The Hartree–Fock weight in HCPH⁺, from energy moments

HCPH⁺ is linear, in the order H–C–P–H′ along z. It has C–H = 1.09 Å, C–P = 1.52 Å and P–H′ = 1.41 Å. Ĥ is the Coulomb Hamiltonian of 8 electrons (14 more are frozen) in 9 orbitals: 6σ² 7σ² 2π⁴ of Hartree–Fock (RHF) in cc-pVDZ, and the 5 virtual combinations closest to the STO-3G space. Its rounded integrals define a finite-basis problem, not the continuum one. Energies are in mEh, with totals counted from E(RHF) = −379.325 Eh. The Fock levels are 6σ −1031 (35% on P), 7σ −915 (38% on C), 2π −662 (55% on P), 8σ −101 (42% on H′), 3π −72 (54% on C), 9σ 294 (45% on H) and 10σ 652 (43% on P). Percentages are uncertified weights of orbitals on atoms and, below, of vectors in excitations i → a of the RHF determinant (only the largest are listed).

ψ is the lowest of 1436 ¹A₁ states (in C₂v), with energy E₀. Bound w = |⟨Φ|ψ⟩|², for the RHF determinant Φ, from its Lanczos coefficients a_k (diagonal) and b_k, which encode its energy moments, and a sharp floor under the second level. Bounds are rounded outwards. Widths are taken from the printed bounds; other table entries, intermediate steps and diagnostics use unrounded values.

As exceptions, (V/D)², the share of the variance and the share of the slack come from the printed numbers.

The second ¹A₁ level (95% 2π → 3π), rounded down, is β = 174. A verified Cholesky factorization of Ĥ − β plus a rank-one term proves that only ψ lies below it (this step needs the whole matrix, and is not timed below). So w is Φ's whole weight below 174. These are the heaviest excitations in ψ, each with the norm V and mean energy D of its part of ĤΦ, and the first-order weight (V/D)² (all uncertified):
excitation | coupling V | energy D | (V/D)² | weight in ψ
2π² → 3π² | 255 | 979 | 0.068 | 0.059
7σ 2π → 8σ 3π | 98 | 1143 | 0.0074 | 0.0047
7σ 2π → 3π 10σ | 160 | 1863 | 0.0074 | 0.0040
7σ² → 8σ² | 62 | 1176 | 0.0028 | 0.0034
6σ 7σ → 8σ² | 56 | 1424 | 0.0015 | 0.0027

Their V² make up 68% of the variance, b₁² = 397.81². With a₁ = 0, Cantelli's inequality gives w ≥ 174²/(174² + 397.81²) ≈ 0.160. Next, a₂ = 1579.81, so the Ritz values are 789.905 ∓ √(789.905² + 397.81²) = −94.52 and 1674.33. As E₀ is below the first, averaging (Ĥ − 1674.33)² in Φ gives w ≤ (397.81² + 1674.33²)/1768.85² ≈ 0.947 (Gauss). For the other side, the pivots of the Lanczos matrix minus β start from d₁ = −174, with d₂ = 1579.81 − 174 + 397.81²/174 = 2315.3. Closing the chain with a* = β + b₂²/d₂ = 174 + 813.68²/2315.3 = 460.0 makes β an eigenvalue, with the levels −202.3, 174 and 2068.1 (Gauss–Radau) and the lowest eigenvector (1, −0.5085, 0.6248). No spectrum with these moments has less weight below β (Chebyshev–Markov–Stieltjes), so w ≥ 1/(1 + 0.5085² + 0.6248²) ≈ 0.606.

Repeating this for 10 steps (23 ms to find a_k and b_k), the lowest levels also enclose E₀ (Lehmann, Ritz). The last column uses the uncertified w = 0.90299:
k | a_k | b_k | d_k | a* | E₀ ≥ | E₀ ≤ | w ≥ | w ≤ | width/(1 − w)
1 | 0 | 398 | −174 | −735 | −909.5 | 0 | 0.160 | 1 | 8.7
2 | 1580 | 814 | 2315 | 460 | −202.3 | −94.5 | 0.606 | 0.947 | 3.5
3 | 2522 | 1291 | 2062 | 982 | −137.5 | −110.0 | 0.797 | 0.923 | 1.3
4 | 3285 | 1615 | 2303 | 1307 | −123.0 | −114.2 | 0.863 | 0.913 | 0.52
5 | 3904 | 1828 | 2597 | 1460 | −118.6 | −115.5 | 0.888 | 0.908 | 0.21
6 | 3925 | 1954 | 2465 | 1723 | −117.3 | −116.0 | 0.8971 | 0.9059 | 0.091
7 | 3704 | 1835 | 1980 | 1875 | −116.82 | −116.29 | 0.9001 | 0.9046 | 0.046
8 | 3746 | 1721 | 1871 | 1756 | −116.66 | −116.43 | 0.9015 | 0.9037 | 0.023
9 | 4007 | 1732 | 2251 | 1507 | −116.574 | −116.485 | 0.90228 | 0.90324 | 0.0099
10 | 3905 | 1686 | 2398 | 1360 | −116.536 | −116.503 | 0.90269 | 0.90309 | 0.0041

At k = 3, 84% of the slack is in the lower bound, whose spectrum puts 0.15 at 174. The true second level has no weight, and the heaviest excited levels have 0.0071 at 323 (35% 2π → 3π), 0.012 at 751 (36% 2π² → 3π²) and 0.010 at 950 (12% 7σ² → 3π²), uncertified. Lowering β to 29 or −58 would leave w ≥ 0.581 or 0.166. Knowing E₀ = −116.51 would give Eckart's w ≥ 174/290.51 ≈ 0.598, and Gordon's w ≤ 1/(1 + (116.51/397.81)²) ≈ 0.921, and then [0.853, 0.909] at k = 2, [0.889, 0.906] at k = 3 and [0.8987, 0.9041] at k = 4.

Varying C–P, with new orbitals each time:
C–P | b₁ | a₂ | b₂ | β | w ≥ (Cantelli) | w at k = 2 | w later | heaviest excitation
1.30 Å | 382 | 1673 | 782 | 278 | 0.346 | [0.763, 0.955] | [0.9265, 0.9292] at k = 6 | 3.9% 2π² → 3π²
1.52 Å | 398 | 1580 | 814 | 174 | 0.160 | [0.606, 0.947] | [0.9001, 0.9046] at k = 7 | 5.9% 2π² → 3π²
1.80 Å | 424 | 1474 | 848 | 63 | 0.021 | [0.331, 0.934] | [0.8483, 0.8518] at k = 10 | 9.1% 2π² → 3π²
2.10 Å | 455 | 1359 | 879 | −47 | none | [0.068, 0.916] | [0.7408, 0.7448] at k = 13 | 14% 2π² → 3π²
2.40 Å | 469 | 1250 | 910 | −221 | none | [0, 0.900] | [0.5223, 0.5322] at k = 20 | 16% 2π² → 3π²

So w falls at each step from 1.30 Å to 2.40 Å.